Eight strictly correlated electrons in a power-law dot

In the continuous plane, eight electrons have a density ρ ∝ (1 + r²/4)⁻⁵. Pairs at distance d repel with w = 1/d. V is the least mean repulsion of any plan, a joint distribution of the 8 positions with density ρ.

Bounds on V and on integrals are rounded outwards (lower ones down, upper ones up), and percentages come from the printed numbers unless stated otherwise. The tangent's constant term is rounded down.

For a closed-form bound, project each position stereographically to a unit vector X in three dimensions, with r = 0.76 on the equator. Then 1/d = cc′/|X − X′| for c² = 1.52/(0.5776 + r²). By its tangent in |X − X′|² near 1.5², 1/|X − X′| is at least 0.7037 + 0.2963 X·X′. The pair sums are squares of Σc and ΣcX less self-terms, and a mean square is at least the squared mean. With ∫ρc ≥ 8.511, ∫ρc² ≤ 9.835 and |∫ρcX| ≥ 0.67, this gives V ≥ ½[0.7037(8.511² − 9.835) + 0.2963(0.67² − 9.835)] ≥ 20.6.

Upper bounds. The mean number N(r) within r is 1, 2, … at r = 0.368, 0.546, 0.706, 0.870, 1.05, 1.29, 1.65. Cut ρ into 1600 thin annuli of equal weight, deal them into 200 equally likely configurations, optimize each one's angles and rotate it at random. Placing electrons at N(r) = t, 1 + t, 2 + t, … for 0 < t < 1 gives V ≤ 22.161, the zigzag t, 2 − t, 2 + t, 4 − t, 4 + t, … gives 22.044, and annealing the deal gives 22.007 (3 s).

Lower bounds. Suppose w ≥ g = u(r) + u(r′) + Σ_{l≤L} K_l(r, r′) cos lθ at all radii and mutual angles θ, where each kernel K_l is positive semidefinite. Summed over all pairs and self-pairs, its term is a sum of squared multipole moments, which average at least those of ρ (zero for l > 0). So V ≥ 7∫ρu + ½∬ρρK₀ − ½Σ∫ρK_l(r, r). A semidefinite program finds g in 18 radial splines, and interval arithmetic checks it everywhere, lowering it slightly where needed. Gaps to the best plan are relative to its repulsion:
L | unknowns | V ≥ | gap | time | g at r = r′ = 0.87
0 | 171 | 16.913 | 23% | 5 s | 0.575
1 | 342 | 20.750 | 5.7% | 8 s | 0.803 + 0.305 cos θ
2 | 513 | 21.733 | 1.2% | 11 s | 0.928 + 0.479 cos θ + 0.125 cos 2θ
3 | 684 | 21.964 | 0.20% | 16 s | 0.997 + 0.579 cos θ + 0.196 cos 2θ + 0.049 cos 3θ
4 | 855 | 21.973 | 0.15% | 12 s | 1.018 + 0.611 cos θ + 0.222 cos 2θ + 0.067 cos 3θ + 0.011 cos 4θ
6 | 1197 | 21.974 | 0.15% | 19 s | 1.017 + 0.609 cos θ + 0.220 cos 2θ + 0.066 cos 3θ + 0.011 cos 4θ
Terms of g under 0.0005 in size are left out.

So 21.974 ≤ V ≤ 22.007. What follows is uncertified. In the best plan, multipole fluctuations account for 4% of the unrounded gap (l = 0), 10% (l = 1), 13% (l = 2) and 3% (l = 3). The rest is any other l, w − g on the plan's pairs, and discretization.

The bound's derivative approximates the Kantorovich potential v = δV/δρ; a trap −v would balance the repulsion. The last three columns are averages over the best plan, for an electron at r and for the count within r:
r | N(r) | ρ | v − v(2.5) | r² × outward force | distance to nearest neighbour | count's variance
0.16 | 0.20 | 2.5 | 6.07 | 0.04 | 0.69 | 0.16
0.28 | 0.60 | 2.3 | 5.82 | 0.19 | 0.65 | 0.24
0.44 | 1.38 | 2.0 | 5.34 | 0.68 | 0.70 | 0.24
0.56 | 2.08 | 1.7 | 4.90 | 1.22 | 0.72 | 0.65
0.69 | 2.90 | 1.5 | 4.38 | 1.91 | 0.74 | 0.26
0.81 | 3.64 | 1.2 | 3.89 | 2.60 | 0.78 | 0.30
0.94 | 4.40 | 0.94 | 3.38 | 3.36 | 0.84 | 0.40
1.1 | 5.22 | 0.68 | 2.80 | 4.18 | 0.88 | 0.67
1.3 | 6.05 | 0.44 | 2.17 | 4.95 | 0.97 | 0.14
1.5 | 6.66 | 0.27 | 1.64 | 5.50 | 1.1 | 0.34
1.9 | 7.39 | 0.10 | 0.814 | 6.21 | 1.4 | 0.34
2.5 | 7.81 | 0.023 | 0 | 6.66 | 1.9 | 0.15

How closely the rounded series for g follow w at r = r′ = 0.87:
θ | w | L = 1 | L = 2 | L = 4 | L = 6
15° | 4.403 | 1.098 | 1.499 | 1.853 | 1.848
30° | 2.221 | 1.067 | 1.405 | 1.653 | 1.649
45° | 1.502 | 1.019 | 1.267 | 1.392 | 1.390
60° | 1.149 | 0.956 | 1.105 | 1.140 | 1.140
75° | 0.944 | 0.882 | 0.944 | 0.942 | 0.943
90° | 0.813 | 0.803 | 0.803 | 0.807 | 0.808
105° | 0.724 | 0.724 | 0.696 | 0.720 | 0.721
120° | 0.664 | 0.651 | 0.626 | 0.663 | 0.663
150° | 0.595 | 0.539 | 0.576 | 0.594 | 0.594
180° | 0.575 | 0.498 | 0.574 | 0.573 | 0.573

Each program's dual is a relaxed pair distribution. In any plan 8 + 2⟨Σ_{i<j} cos lθ⟩ is a mean square, but these distributions need to keep it nonnegative only for l ≤ L:
l | L = 1 | L = 2 | L = 4 | L = 6 | plan
1 | 0.5 | 0.1 | 0.2 | 0.2 | 0.1
2 | −42 | 2.1 | 1.0 | 1.1 | 0.8
3 | 26 | −30 | 4 | 4 | 4
4 | 47 | 33 | 2.2 | 1.4 | 1.5
5 | −18 | 4 | 17 | 18 | 19
6 | −14 | 26 | 13 | 17 | 9

Some of the plan's configurations, as radii and angles from the outermost, with their repulsion before rounding:
2.0 at 0°, 2.0 at 104°, 0.94 at 199°, 0.94 at 266°, 0.68 at 335°, 0.66 at 132°, 0.65 at 52°, 0.11 at 235°: repulsion 21.6
2.0 at 0°, 1.6 at 89°, 1.1 at 250°, 1.0 at 182°, 0.76 at 317°, 0.57 at 33°, 0.56 at 119°, 0.20 at 237°: repulsion 22.0
3.0 at 0°, 1.3 at 92°, 1.1 at 236°, 0.90 at 310°, 0.88 at 169°, 0.70 at 19°, 0.39 at 101°, 0.26 at 256°: repulsion 21.4
1.7 at 0°, 1.4 at 78°, 1.3 at 238°, 1.1 at 169°, 0.81 at 303°, 0.49 at 113°, 0.48 at 18°, 0.30 at 230°: repulsion 22.4
1.6 at 0°, 1.4 at 124°, 1.2 at 286°, 1.1 at 194°, 0.83 at 60°, 0.47 at 245°, 0.44 at 346°, 0.35 at 132°: repulsion 22.5